The H–C midpoint density in fluoroacetylene from density matrices under an energy cap

Fluoroacetylene, HCCF, is linear, in the order H–C–C′–F along z. It has C–H = 1.07 Å, C–C′ = 1.20 Å and C′–F = 1.28 Å. Ĥ is the Coulomb Hamiltonian of 10 electrons (12 more are frozen) in 9 orbitals: 1π⁴ 7σ² 2π⁴ of Hartree–Fock (RHF) in cc-pVDZ, and the lowest 4 of the 5 virtual combinations closest to the STO-3G space. Its rounded integrals define a finite-basis problem, not the continuum one. Energies are in mEh, with totals counted from E(RHF) = −175.656 Eh. The Fock levels are 1π −755 (88% on F), 7σ −717 (54% on C), 2π −414 (52% on C), 3π 339 (49% on C′), 8σ 393 (48% on C′) and 9σ 609 (40% on H). Percentages are uncertified weights of orbitals on atoms and, below, of vectors in excitations i → a of the RHF determinant (only the largest are listed).

ψ is the lowest of 1386 ¹A₁ states (in C₂v), and A is the H–C midpoint density, the density of all electrons halfway between those nuclei (in a₀⁻³). Operators are projected on these states. Enclose ⟨A⟩ in ψ by semidefinite programs over the 504 elements of the one- and two-electron density matrices, given the electron number N, the spin S and an upper bound U on the energy. Bounds are rounded outwards. Widths are taken from the printed bounds; other table entries, intermediate steps and diagnostics use unrounded values.

The one-electron matrix of A has the rounded eigenvalues 0 (×8), 0.1753, and the frozen electrons add 0.0319. Filling the unrounded ones from either end with 5 pairs gives A₋ = 0.031 ≤ A ≤ A₊ = 0.383. Every state has ⟨O†O⟩ ≥ 0 for O ~ aa (D), a†a† (Q) and a†a (G), and ⟨O†O + OO†⟩ ≥ 0 for aaa (T1) and a†aa (T2). For O ~ a†a that keep its spin and spatial symmetry, the eigenstate ψ also obeys 9 Brillouin equations ⟨[Ĥ, O]⟩ = 0 (B) and, being the lowest, stability, ⟨[O†, [Ĥ, O]]⟩ ≥ 0 (St). So ⟨A⟩ lies between the extremes of A over all density matrices that pass these tests and have ⟨Ĥ⟩ ≤ U; no gap is needed. With U = −83.30, from full CI, verified dual solutions give these intervals, whose widths are in units of 0.00346, the distance from RHF's 0.30118 to the uncertified true 0.29772:
conditions | largest block | seconds | energy ≥ | ⟨A⟩ | width
D and occupations ≤ 2 | 18 | 0.33 | −7319 | [0.031, 0.383] | 100
DQ | 18 | 0.41 | −968 | [0.080, 0.378] | 86
DQG | 27 | 0.79 | −95 | [0.274, 0.318] | 13
DQG + B | 27 | 0.89 | −95 | [0.289, 0.302] | 3.8
DQG + T1 + T2 | 189 | 29 | −84.09 | [0.292, 0.304] | 3.5
DQG + T1 + T2 + B | 189 | 31 | −84.09 | [0.2962, 0.2990] | 0.81

B removes 70% of the DQG width. It cannot raise the energy bound, since the relaxed set is closed under orbital rotations. T1 and T2 take the distance from that bound to U from 11.7 to 0.79, for which a square-root law predicts a width of 0.044×√(0.79/11.7) ≈ 0.011; it is 0.012. Keeping occupations between 0 and 2, DQG + B gives [0.285, 0.303] without D, [0.286, 0.303] without Q and [0.106, 0.363] without G.

On states of this N and S, with the squares O†O sorted by O's spin, the DQG certificates read, with rounded multipliers, A − 0.274 ⪰ 0.000997(U − Ĥ) + squares, whose mean in ψ includes 49% from singlet G, 19% from singlet D and 13% from triplet G; and 0.318 − A ⪰ 0.000842(U − Ĥ) + squares, whose mean in ψ includes 46% from singlet G, 22% from singlet Q and 20% from triplet G. DQG's extreme one-electron density matrices (uncertified) differ most in:
element | of A | at the minimum | in ψ | at the maximum
7σ–9σ | 0.0738 | −0.158 | −0.014 | 0.122
2π–3π | 0 | 0.018 | 0.002 | −0.003
1π–3π | 0 | 0.030 | 0.010 | 0.013
7σ | 0.1346 | 1.962 | 1.985 | 1.979
The minimum has |⟨[Ĥ, O]⟩| = 320 for the rotation of 7σ into 9σ, and a violated doublet T2 condition, led by a†(9σ) a(8σ) a(7σ). The maximum has |⟨[Ĥ, O]⟩| = 320 for the rotation of 7σ into 9σ, and a violated doublet T2 condition, led by a†(9σ) a(8σ) a(7σ).

Looser caps give these intervals, beside the extremes over genuine states under the same cap:
cap U | all ¹A₁ states (uncertified) | DQG | DQG + B | DQG + B + St
none | – | [0.031, 0.383] | [0.031, 0.383] | [0.031, 0.383]
0 (RHF) | [0.234, 0.348] | [0.228, 0.350] | [0.266, 0.310] | [0.266, 0.310]
−79.3 (CISD) | [0.285, 0.310] | [0.270, 0.321] | [0.288, 0.302] | [0.288, 0.302]
−83.30 (full CI) | [0.2972, 0.2983] | [0.274, 0.318] | [0.289, 0.302] | [0.289, 0.302]

Under the RHF and CISD caps, DQG + B gives a narrower interval than perfect knowledge of which density matrices belong to states would. The RHF value, 0.30118, is first excluded by DQG + T1 + T2 + B, and that proves that correlation in this space lowers ⟨A⟩ by 0.0021 to 0.0050 a₀⁻³.